The lowest band of a two-dimensional electron in a stepped magnetic field

H = −∂²/∂x² + (−i∂/∂y − A(x))² + V(x) acts in the continuum plane. The field B = A′ is 2 for x < 0, 0.5 for 0 < x < 1.5, 0 for 1.5 < x < 3.5 and 1 for x > 3.5, and A(0) = 0. V is 0.5 for 0 < x < 1.5, and otherwise 0. Enclose E, the bottom of the spectrum.

Bounds are rounded outwards (lower ones down, upper ones up), and the least values of G and the parabolas' minima are rounded down. Gaps come from the printed numbers.

Here A = 2x, ½x, 0.75 and x − 2.75 in turn. For ψ = e^(iky)f(x), the potential for f is (A − k)² + V, with lowest level E(k). The commutator of the two velocities gives H ≥ B + V ≥ 0. Keeping some kinetic energy, H ≥ −0.64∂²/∂x² + 0.6B + V, a potential with steps 1.2, 0.8, 0 and 0.6 whose spectrum starts above 0.366.

From above, take f = 11 + 20x − 4x² on −0.5 < x < 5.5, and 0 elsewhere.
x | ∫f² | ∫f′² | ∫Af² | ∫A²f²
−0.5 to 0 | 211/10 | 728/3 | −65/12 | 463/210
0 to 1.5 | 8493/10 | 312 | 6507/16 | 252603/1120
1.5 to 3.5 | 12032/5 | 128/3 | 9024/5 | 6768/5
3.5 to 5.5 | 4352/5 | 1664/3 | 17216/15 | 174416/105
The best k is ⟨A⟩ ≈ 0.80869, with energy 0.27778 + 0.78184 − 0.65398 + 0.10239 (the last from V), so E ≤ 0.509.

At k = 0.8, for any continuous F, expanding ∫(f′ + Ff)² ≥ 0 bounds E(k) by the least of G = F′ − F² + (A − 0.8)² + V.
x | F | G | least
below 0 | −1.3 + 1.6x | 0.55 + 0.96x + 1.44x² | 0.390
0 to 0.5 | −1.3 + 0.88x | 0.33 + 1.488x − 0.5244x² | 0.330
0.5 to 1 | −1 + 0.28x | 0.42 − 0.24x + 0.1716x² | 0.336
1 to 1.5 | −1 + 0.28x | 0.42 − 0.24x + 0.1716x² | 0.351
1.5 to 2 | −1.6 + 0.68x | −1.8775 + 2.176x − 0.4624x² | 0.346
2 to 2.5 | −1.04 + 0.4x | −0.6791 + 0.832x − 0.16x² | 0.344
2.5 to 3 | −0.94 + 0.36x | −0.5211 + 0.6768x − 0.1296x² | 0.342
3 to 3.5 | −1.3 + 0.48x | −1.2075 + 1.248x − 0.2304x² | 0.338
3.5 to 4 | −1.72 + 0.6x | 10.2441 − 5.036x + 0.64x² | 0.337
4 to 4.5 | −1.72 + 0.6x | 10.2441 − 5.036x + 0.64x² | 0.340
above 4.5 | −3.07 + 0.9x | 4.0776 − 1.574x + 0.19x² | 0.842
So E(0.8) ≥ 0.330, against an uncertified estimate of 0.419. That is weaker than the commutator bound.

Outside −4 ≤ k ≤ 4.75, |A − k| ≥ 4 for 0 ≤ x ≤ 3.5. Any zero of A − k then has 2.5 magnetic lengths of uniform field on each side. Cut out with Neumann ends, that oscillator starts above 0.98|B|, and the potential is higher everywhere else, so E(k) ≥ 0.98. In between, E(k) − k² is a minimum of functions linear in k, so it's concave and lies above its chords. Fine step potentials bound E(k) at each node:
k | E(k) ≥ | parabola below E back to the last node (rounded) | its minimum
−4 | 1.999 | – | –
−2 | 1.971 | k² + 5.9860k + 9.9430 | 0.984 at −2.99
−0.7 | 1.593 | k² + 2.4092k + 2.7895 | 1.338 at −1.20
0 | 0.902 | k² − 0.2871k + 0.9020 | 0.902 at 0
0.7 | 0.427 | k² − 1.3786k + 0.9020 | 0.426 at 0.69
0.82 | 0.419 | k² − 1.5867k + 1.0477 | 0.418 at 0.79
1 | 0.447 | k² − 1.6644k + 1.1114 | 0.418 at 0.83
1.3 | 0.582 | k² − 1.8500k + 1.2970 | 0.447 at 1
2 | 0.933 | k² − 2.7986k + 2.5301 | 0.572 at 1.40
3.4 | 0.999 | k² − 5.3529k + 7.6387 | 0.475 at 2.68
4.75 | 0.999 | k² − 8.1500k + 17.1490 | 0.543 at 4.08
The weakest stretch, 0.7 to 0.82, gives E ≥ 0.418.

Finite elements at k = 0.804 give E ≤ 0.419034. Adding nodes where the bound is weakest, with each E(k) bounded to five places:
nodes | weakest k | lower | gap/max abs(B) | seconds
2 | 0.43 | −18 | 9.2 | 1
4 | −1.86 | −2.6 | 1.5 | 2
7 | −0.73 | 0.365 | 0.027 | 3
11 | 0.79 | 0.41850 | 2.7e-4 | 4
13 | 0.81 | 0.419006 | 1.4e-5 | 5
With 13 nodes, the parabolas stay above the unrounded upper bound outside [0.79, 0.82], so any minimizing k lies there.

At k = 0.804, ⟨x⟩ ≈ 2.59, ⟨(A − k)²⟩ ≈ 0.0912 and E″ ≈ 1.5, and the regions hold 0.0046, 0.1334, 0.6764 and 0.1856 of the state (uncertified). The band dips at least 0.580 below the bulk Landau level 1.